Nine spin-½ electrons on Haldane's sphere at 2l = 8 with softened Coulomb repulsion, total spin 1/2

N = 9 spin-½ electrons share the 9 orbitals of one Landau level on a sphere, a finite shell with l = 4. That is the value 2l = N − 1 of the ferromagnetic ν = 1 state. With n_m the number of pairs of angular momentum 2l − m (spin triplets for odd m, singlets otherwise), and Haldane's pseudopotentials V_m as coefficients,
H = 0.3974 n₀ + 0.3384 n₁ + 0.3015 n₂ + 0.2771 n₃ + 0.2603 n₄ + 0.2487 n₅ + 0.2409 n₆ + 0.2361 n₇ + 0.2337 n₈.
These are the rounded values for 1/√(r² + 4) (in units of e²/εℓ) in the n = 0 Landau level, with r the chord in magnetic lengths ℓ and radius √4. There is no neutralizing background. Bound the lowest energy E with total spin S = 1/2.

After allowing for any numerical error, bounds are rounded outwards (lower ones down, upper ones up), and the certificate's constant down. Gaps come from the printed numbers.

The 9 numbers n_m ≥ 0 sum to 36, of which S(S + 1)/2 + 3N(N − 2)/8 = 24 are triplets. Spread evenly over the pair states they give 10.9039, the mean energy of all 8,820 states with S = S_z = 1/2. The best S = 1/2 vector in 1,070 occupation states (0.1 s) gives E ≤ 10.6066. Gaps to the upper bound are given as shares of the 0.2973 gained below that mean.

Minimizing ⟨H⟩ over mean n_m, under conditions that every state obeys, bounds E from below. The rank-k density multipole has the square G_k = 9 + 2 Σ R_k(m) n_m ≥ 0, where the 6j symbol in R_k(m) = 9(−1)^m{4 4 8−m; 4 4 k} makes it a polynomial in x = (8 − m)(9 − m)/40 − 1: R₁ = x, R₂ = (120 x² + 3 x − 40)/77. The spin density gives G′_k = 27 + 2 (Σ_triplet − 3 Σ_singlet) R_k n_m ≥ 0.
With G₁ alone, the minimum 10.3532 has n₁ = 18/13, n₂ = 12 and n₃ = 294/13, where R₁ ≈ 0.400, 0.050, −0.250 and G₁ = 0.
With G₁ and G₂ alone, the minimum 10.5534 has n₁ = 10, n₂ = 12, n₃ = 6 and n₇ = 8, where R₂ ≈ −0.255, −0.514, −0.432, 0.850 and G₁ = G₂ = 0.
With G₁, …, G₃ alone, the minimum 10.5708 has n₁ = 145/11, n₂ = 263/33, n₄ = 26/11, n₅ = 119/11 and n₆ = 5/3, where R₃ ≈ −0.509, −0.155, 0.474, 0.248, −0.217 and G₁ = G₂ = G₃ = 0.
With G₁, …, G₄ alone, the minimum 10.5727 has n₁ ≈ 14.65, n₂ = 7/3, n₃ ≈ 4.97, n₄ = 7, n₅ = 434/99 and n₈ = 8/3, where R₄ ≈ −0.392, 0.360, 0.290, −0.233, −0.474, 1.000 and G₁ = G₂ = G₃ = G₄ = 0.
Each row gives the bound, and the multipole that its minimum violates most (relative to its constant term), both from unrounded n_m.
conditions | E ≥ | gap | worst multipole | time
G_k, k ≤ 1 | 10.3532 | 85% | G₂ = −24 | <1 ms
G_k, k ≤ 2 | 10.5534 | 18% | G₃ = −12 | <1 ms
G_k, k ≤ 3 | 10.5708 | 12% | G₄ = −7.4 | <1 ms
G_k, k ≤ 4 | 10.5727 | 11% | G₅ = −3.9 | <1 ms
G_k, k ≤ 5 | 10.5728 | 11% | G′₆ = −7.9 | 1 ms
all G_k, G′_k | 10.5729 | 11% | all ≥ 0 | 3 ms
Onsager's choice, subtracting the potential's own multipole expansion, gives 10.5716 (gap 12%).

A rounded certificate for the full linear program subtracts
0.0472 G₁ + 0.01147 G₂ + 0.00222 G₃ + 0.00034 G₄ + 0.00001 G₅ + 0.00001 G′₆
from H, leaving the constant −0.551430 and pair energies ≥ 0.309000. So E ≥ 36·0.309000 − 0.551430 ≥ 10.5725. The best trial state's excess of 0.0341 over that sits, by unrounded values, in G₂ (58%), G₃ (33%) and G₄ (7%), with the other 2% in smaller terms. The unrounded certificate, which isn't printed, proves the stronger 10.5729.

For cubic O, O†O + OO† has no three-body part, so it constrains the n_m too. Its positivity for O = a†a†a† (T1: 18 blocks up to 3×3, 20 ms) gives 10.5819 (gap 8.3%). Adding O = a†a†a (T2: 24 blocks up to 9×9, 70 ms) gives 10.5867 (gap 6.7%). In all, 10.5867 ≤ E ≤ 10.6066, with the lower bound from the run with T2, whose own certificate isn't printed.

The mean n_m at each optimum, and the structure factor from all the unrounded n_m (uncertified):
m | x | spread evenly | linear program | + T1, T2 | best trial
0 | 0.80 | 4.53 | 0.09 | 0.93 | 2.30
1 | 0.40 | 10.00 | 14.20 | 12.53 | 9.24
2 | 0.05 | 3.47 | 2.87 | 3.05 | 5.08
3 | −0.25 | 7.33 | 5.57 | 7.13 | 7.89
4 | −0.50 | 2.40 | 5.50 | 4.48 | 2.81
5 | −0.70 | 4.67 | 4.23 | 3.32 | 4.77
6 | −0.85 | 1.33 | 1.61 | 2.95 | 1.53
7 | −0.95 | 2.00 | 0 | 1.03 | 2.09
8 | −1.00 | 0.27 | 1.93 | 0.58 | 0.29
G_k/9 for k = 1, …, 8, linear program: 0, 0, 0, 0, 0, 1.27, 0.44, 1.46.
+ T1, T2: 0.00, 0.08, 0.26, 0.20, 0.36, 0.58, 0.87, 1.15.
Best trial: 0.00, 0.19, 0.56, 0.76, 0.72, 0.65, 0.64, 0.61.

The same conditions, spin by spin:
S | E ≥ | E ≤
1/2 | 10.5867 | 10.6066
3/2 | 10.5850 | 10.5996
5/2 | 10.5822 | 10.5882
7/2 | 10.5783 | 10.5831
9/2 | 10.5732 | 10.5734
So the ground state has S = 9/2.